LiH₃⁵⁺ as an irregular planar cluster: a lower bound from the local energy, built term by term

An electron moves around these fixed nuclei, with positions (x, y, z) in bohr:
  1: charge 3 at (0.02, 0.05, 0)
  2: charge 1 at (−0.78, −0.05, 0)
  3: charge 1 at (−0.51, −0.8, 0)
  4: charge 1 at (0.63, −0.41, 0)
E is the ground-state energy. In atomic units, without the constant repulsion between the nuclei, H = −∇²/2 + V, where V is the sum over the nuclei of −(charge)/(distance from the nucleus). Write Δ for ∇².
A variational calculation with many Gaussians gives E ≈ −8.077 (computed). The task is to prove a lower bound without a basis set.

Terms that are alike share a coefficient, and are written as sums:
  Σ_A is over nucleus 1
  Σ_B is over nucleus 2
  Σ_C is over nucleus 3
  Σ_D is over nucleus 4
  Σ_K is over the pair (1, 4), 0.76 apart
  Σ_L is over the pair (1, 2), 0.81 apart
  Σ_N is over the pair (1, 3), 1.0 apart
  Σ_O is over the pair (3, 4), 1.2 apart
Inside a sum, a is the electron's distance from the first nucleus and b from the second. So |∇a| = 1 and Δa = 2/a, and c = ∇a·∇b is the cosine of the angle between the directions to the two nuclei. Also r² = x² + y² + z².

The local energy of φ = exp(−S) is
  W = Hφ/φ = V + ΔS/2 − |∇S|²/2.
For any state ψ, integration by parts gives ⟨ψ|H − W|ψ⟩ = ∫|∇ψ − ψ∇φ/φ|²/2 ≥ 0, so E ≥ inf W (Barta's inequality). Here S must be finite inside the region. It may have cusps, but no kink across a surface, which would add a delta function to W. W is concave in the coefficients of S, so optimizing them is a convex problem with one constraint for each configuration, and only a few constraints are active. Adding a multiple of f to S changes W at the rate Δf/2 − ∇S·∇f. It can raise the best bound by at most its coefficient times the sum of these rates, weighted by the active constraints' Lagrange multipliers. Limits are for ε → 0⁺. Where W diverges, the constraint is that its leading coefficient is not negative, and the rates are those of that coefficient. The rates use the printed coefficients. Multipliers and optimized values are only computed. The multipliers add up to 1, apart from those where W diverges, and negligible ones are left out. “Proved” means that W ≥ the bound was verified for all configurations by interval arithmetic on boxes, with 1/r as a coordinate far away, and with each pole bounded through its coefficient. Proved bounds are rounded down, and the gaps and their percentages come from the bounds and E as printed.

Start with S = α Σ_A(a) + β Σ_B(a) + γ Σ_C(a) + δ Σ_D(a), a product of orbitals on all the nuclei. W's poles at the nuclei must not be negative, so α ≥ 3, β ≥ 1, γ ≥ 1 and δ ≥ 1. But far away all the ∇a are parallel, so |∇S|² tends to at least 36, and the best bound is only −18. S needs each cusp only near its own nucleus.

Each new term comes from a scan of simple ones, with additive constants sized from the variational calculation. Every candidate in turn is added, with all the coefficients roughly optimized, and one is picked by how close its bound comes to the computed E, with a penalty for a long formula. The other candidates shown are sampled afterwards, favouring those that gain, but leaving out any that beat it or nearly tie. Pairs of the candidates shown are tried too, though some may be skipped. A pair is kept only if it looks clearly better than those tried that include the term picked and have no tiny coefficient. The search also tries dropping a term that it added earlier. These tries are reported only when they are adopted.

Round 1. About 420 candidates are tried for a term ηf, including these:
  f = ln(Σ_A(exp(−3a)) + Σ_B(exp(−3a)) + 0.7 Σ_C(exp(−3a)) + Σ_D(exp(−3a))).
  f = (x³ − 3xy²)/(0.05 + r²)², Δf = −36x³/(0.05 + r²)³ + 108xy²/(0.05 + r²)³ + 24r²x³/(0.05 + r²)⁴ − 72r²xy²/(0.05 + r²)⁴.
  f = ln(30 Σ_A(exp(−1.5a)) + Σ_B(exp(−1.5a)) + Σ_C(exp(−1.5a)) + Σ_D(exp(−1.5a))).
  f = (x³ − 3xy²)/(0.2 + r²)², Δf = −36x³/(0.2 + r²)³ + 108xy²/(0.2 + r²)³ + 24r²x³/(0.2 + r²)⁴ − 72r²xy²/(0.2 + r²)⁴.
  f = ln(Σ_A(exp(−3a)) + 0.7 Σ_B(exp(−3a)) + Σ_C(exp(−3a)) + Σ_D(exp(−3a))).
  f = Σ_N(1/(a + b)), Δf = Σ_N(−2/(a(a + b)²) − 2/(b(a + b)²) + 4(1 + c)/(a + b)³).
With all the coefficients optimized again:
  f | best η | bound
  ln(Σ_A(exp(−3a)) + Σ_B(exp(−3a)) + 0.7 Σ_C(exp(−3a)) + Σ_D(exp(−3a))) | −0.38 | −8.49
  (x³ − 3xy²)/(0.05 + r²)² | no gain (meaning under about 1% of what is left to gain)
  ln(30 Σ_A(exp(−1.5a)) + Σ_B(exp(−1.5a)) + Σ_C(exp(−1.5a)) + Σ_D(exp(−1.5a))) | −6.7 | −8.25
  (x³ − 3xy²)/(0.2 + r²)² | no gain
  ln(Σ_A(exp(−3a)) + 0.7 Σ_B(exp(−3a)) + Σ_C(exp(−3a)) + Σ_D(exp(−3a))) | −0.42 | −8.52
  Σ_N(1/(a + b)) | −0.44 | −15.23
Keep ln(30 Σ_A(exp(−1.5a)) + Σ_B(exp(−1.5a)) + Σ_C(exp(−1.5a)) + Σ_D(exp(−1.5a))), so that S = α Σ_A(a) + β Σ_B(a) + γ Σ_C(a) + δ Σ_D(a) + η ln(30 Σ_A(exp(−1.5a)) + Σ_B(exp(−1.5a)) + Σ_C(exp(−1.5a)) + Σ_D(exp(−1.5a))).
With η = −6.8, δ = 0.08, γ = 0.04, β = 0.08 and α = −6.87, E ≥ −8.253 is proved, which leaves a gap of 0.18 to the computed E.
At the optimum, the active constraints are:
  (1) (−0.07, −0.24, 0.32), 0.44 from nucleus 1: multiplier 0.56
  (2) (0.08, 0.26, 0), 0.22 from nucleus 1: multiplier 0.36
  (3) (−0.76, 0.13, 0), 0.18 from nucleus 2: multiplier 0.05
  (4) (0.7, −0.31, 0), 0.12 from nucleus 4: multiplier 0.03

Round 2. About 410 candidates are tried for a term ζf, including these:
  f = √(0.5 + r²), Δf = 3/√(0.5 + r²) − r²/((0.5 + r²)√(0.5 + r²)).
  f = Σ_O((a − b)²), Δf = Σ_O(12 − 4a/b − 4b/a − 4c).
  f = Σ_L(ln(a + b)), Δf = Σ_L(2/(a(a + b)) + 2/(b(a + b)) − 2(1 + c)/(a + b)²).
  f = Σ_O(1/(0.5 + ab)), Δf = Σ_O(−2a/(b(0.5 + ab)²) − 2b/(a(0.5 + ab)²) − 2c/(0.5 + ab)² + 2a²/(0.5 + ab)³ + 2b²/(0.5 + ab)³ + 4abc/(0.5 + ab)³).
With all the coefficients optimized again:
  f | rates at (1), (2), (3), (4) | weighted sum | best ζ | bound
  √(0.5 + r²) | 0.26, 0.69, −0.73, −0.84 | 0.33 | 0.19 | −8.206
  Σ_O((a − b)²) | 2.3, 0.085, −0.38, −20 | 0.70 | no gain
  Σ_L(ln(a + b)) | −1.0, −0.94, 2.2, −2.0 | −0.85 | −0.075 | −8.199
  Σ_O(1/(0.5 + ab)) | −0.43, 1.9, 1.4, −15 | 0.063 | no gain
Keep Σ_L(ln(a + b)), so that S = α Σ_A(a) + β Σ_B(a) + γ Σ_C(a) + δ Σ_D(a) + η ln(30 Σ_A(exp(−1.5a)) + Σ_B(exp(−1.5a)) + Σ_C(exp(−1.5a)) + Σ_D(exp(−1.5a))) + ζ Σ_L(ln(a + b)).
With ζ = −0.08, η = −7.1, δ = 0.1, γ = 0.03, β = 0.175 and α = −7.243, E ≥ −8.201 is proved, which leaves a gap of 0.12.
At the optimum, the active constraints are:
  (1) (0.03, −0.28, 0.38), 0.50 from nucleus 1: multiplier 0.54
  (2) (−0.02, 0.2, 0), 0.16 from nucleus 1: multiplier 0.25
  (3) (0.82, −0.24, 0), 0.25 from nucleus 4: multiplier 0.12
  (4) (−0.33, −0.03, 0), 0.36 from nucleus 1: multiplier 0.09

Round 3. About 410 candidates are tried for a term κf, including these:
  f = Σ_C(a²/(0.5 + a)), Δf = Σ_C(6/(0.5 + a) − 6a/(0.5 + a)² + 2a²/(0.5 + a)³).
  f = Σ_N(a/(a + b)), Δf = Σ_N(2/(a(a + b)) − 2(2 + c)/(a + b)² − 2a/(b(a + b)²) + 4a(1 + c)/(a + b)³).
  f = Σ_A(√(0.5 + a²)), Δf = Σ_A(3/√(0.5 + a²) − a²/((0.5 + a²)√(0.5 + a²))).
  f = Σ_K(1/(a + b)), Δf = Σ_K(−2/(a(a + b)²) − 2/(b(a + b)²) + 4(1 + c)/(a + b)³).
With all the coefficients optimized again:
  f | rates at (1), (2), (3), (4) | weighted sum | best κ | bound
  Σ_C(a²/(0.5 + a)) | 0.952, −1.47, −2.07, 1.92 | 0.071 | 0.18 | −8.194
  Σ_N(a/(a + b)) | −0.86, 1.5, −0.26, −0.53 | −0.17 | −0.080 | −8.189
  Σ_A(√(0.5 + a²)) | −0.18, 1.3, −1.3, 0.65 | 0.13 | 0.11 | −8.192
  Σ_K(1/(a + b)) | 1.7, 1.8, 2.5, 1.8 | 1.8 | 0.026 | −8.163
Keep Σ_K(1/(a + b)), so that S = α Σ_A(a) + β Σ_B(a) + γ Σ_C(a) + δ Σ_D(a) + η ln(30 Σ_A(exp(−1.5a)) + Σ_B(exp(−1.5a)) + Σ_C(exp(−1.5a)) + Σ_D(exp(−1.5a))) + ζ Σ_L(ln(a + b)) + κ Σ_K(1/(a + b)).
With κ = 0.027, ζ = −0.06, η = −7, δ = 0.116, γ = 0.042, β = 0.15 and α = −7.093, E ≥ −8.166 is proved, which leaves a gap of 0.089.
At the optimum, the active constraints are:
  (1) (−0.07, −0.23, 0.45), 0.54 from nucleus 1: multiplier 0.62
  (2) (0.1, 0.28, 0), 0.24 from nucleus 1: multiplier 0.17
  (3) (−0.49, 0, 0), 0.29 from nucleus 2: multiplier 0.1
  (4) (0.35, −0.19, 0), 0.36 from nucleus 4: multiplier 0.06
  (5) (0.76, −0.24, 0), 0.21 from nucleus 4: multiplier 0.05
  (6) (0.02 + ε, 0.05, 0), on nucleus 1: εW → α − 1.46η + 1.24ζ − 1.71κ − 3 (to three digits), multiplier 0.69

Round 4. About 410 candidates are tried for a term νf, including these:
  f = Σ_D(1/(0.5 + a²)), Δf = Σ_D(8a²/(0.5 + a²)³ − 6/(0.5 + a²)²).
  f = Σ_N(ln(0.05 + ab)), Δf = Σ_N(2a/(b(0.05 + ab)) + 2b/(a(0.05 + ab)) + 2c/(0.05 + ab) − a²/(0.05 + ab)² − b²/(0.05 + ab)² − 2abc/(0.05 + ab)²).
  f = ln(2 Σ_A(exp(−1.5a)) + Σ_B(exp(−1.5a)) + Σ_C(exp(−1.5a)) + Σ_D(exp(−1.5a))).
  f = Σ_N(ln(0.5 + ab)), Δf = Σ_N(2a/(b(0.5 + ab)) + 2b/(a(0.5 + ab)) + 2c/(0.5 + ab) − a²/(0.5 + ab)² − b²/(0.5 + ab)² − 2abc/(0.5 + ab)²).
  f = ln(1.5 Σ_A(exp(−1.5a)) + Σ_B(exp(−1.5a)) + Σ_C(exp(−1.5a)) + Σ_D(exp(−1.5a))).
  f = ln(Σ_A(exp(−2.5a)) + Σ_B(exp(−2.5a)) + 30 Σ_C(exp(−2.5a)) + Σ_D(exp(−2.5a))).
With all the coefficients optimized again:
  f | rates at (1), (2), (3), (4), (5), (6) | weighted sum | best ν | bound
  Σ_D(1/(0.5 + a²)) | 1.2, 1.7, 1.4, −10, −6.4, 0 | 0.25 | 0.021 | −8.160
  Σ_N(ln(0.05 + ab)) | −3.1, −5.3, −1.3, −3.0, −4.4, 20 | 10 | 0.0028 | −8.156
  ln(2 Σ_A(exp(−1.5a)) + Σ_B(exp(−1.5a)) + Σ_C(exp(−1.5a)) + Σ_D(exp(−1.5a))) | 1.41, 0.116, −1.52, −1.03, −0.209, −1.06 | −0.062 | −0.16 | −8.157
  Σ_N(ln(0.5 + ab)) | −1.2, −0.13, −0.19, −0.73, −2.8, 2.0 | 0.41 | 0.046 | −8.147
  ln(1.5 Σ_A(exp(−1.5a)) + Σ_B(exp(−1.5a)) + Σ_C(exp(−1.5a)) + Σ_D(exp(−1.5a))) | 1.33, 0.355, −1.88, −1.29, −0.559, −0.962 | −0.072 | −0.13 | −8.158
  ln(Σ_A(exp(−2.5a)) + Σ_B(exp(−2.5a)) + 30 Σ_C(exp(−2.5a)) + Σ_D(exp(−2.5a))) | −0.80, 4.1, −2.8, −0.066, 1.1, −0.67 | −0.49 | −0.026 | −8.157
Keep Σ_N(ln(0.5 + ab)), so that S = α Σ_A(a) + β Σ_B(a) + γ Σ_C(a) + δ Σ_D(a) + η ln(30 Σ_A(exp(−1.5a)) + Σ_B(exp(−1.5a)) + Σ_C(exp(−1.5a)) + Σ_D(exp(−1.5a))) + ζ Σ_L(ln(a + b)) + κ Σ_K(1/(a + b)) + ν Σ_N(ln(0.5 + ab)).
With ν = 0.05, κ = 0.035, ζ = −0.07, η = −6.66, δ = 0.154, γ = 0.004, β = 0.19 and α = −6.67, E ≥ −8.15 is proved, which leaves a gap of 0.073.

So far, S = −6.67 Σ_A(a) + 0.19 Σ_B(a) + 0.004 Σ_C(a) + 0.154 Σ_D(a) − 6.66 ln(30 Σ_A(exp(−1.5a)) + Σ_B(exp(−1.5a)) + Σ_C(exp(−1.5a)) + Σ_D(exp(−1.5a))) − 0.07 Σ_L(ln(a + b)) + 0.035 Σ_K(1/(a + b)) + 0.05 Σ_N(ln(0.5 + ab))
gives E ≥ −8.15. The gap is 0.90% of the binding energy, −E.

The search went further. Those steps are left out, as each gained little or was not proved, but they did lead to a better bound. The best one proved is E ≥ −8.142, which leaves a gap of 0.065, and comes from
  S = −6.477 Σ_A(a) + 0.2063 Σ_B(a) + 0.003 Σ_C(a) + 0.147 Σ_D(a) − 6.53 ln(30 Σ_A(exp(−1.5a)) + Σ_B(exp(−1.5a)) + Σ_C(exp(−1.5a)) + Σ_D(exp(−1.5a))) − 0.08 Σ_L(ln(a + b)) + 0.03 Σ_K(1/(a + b)) + 0.05 Σ_N(ln(0.5 + ab)) − 0.004 Σ_O((a − b)⁴).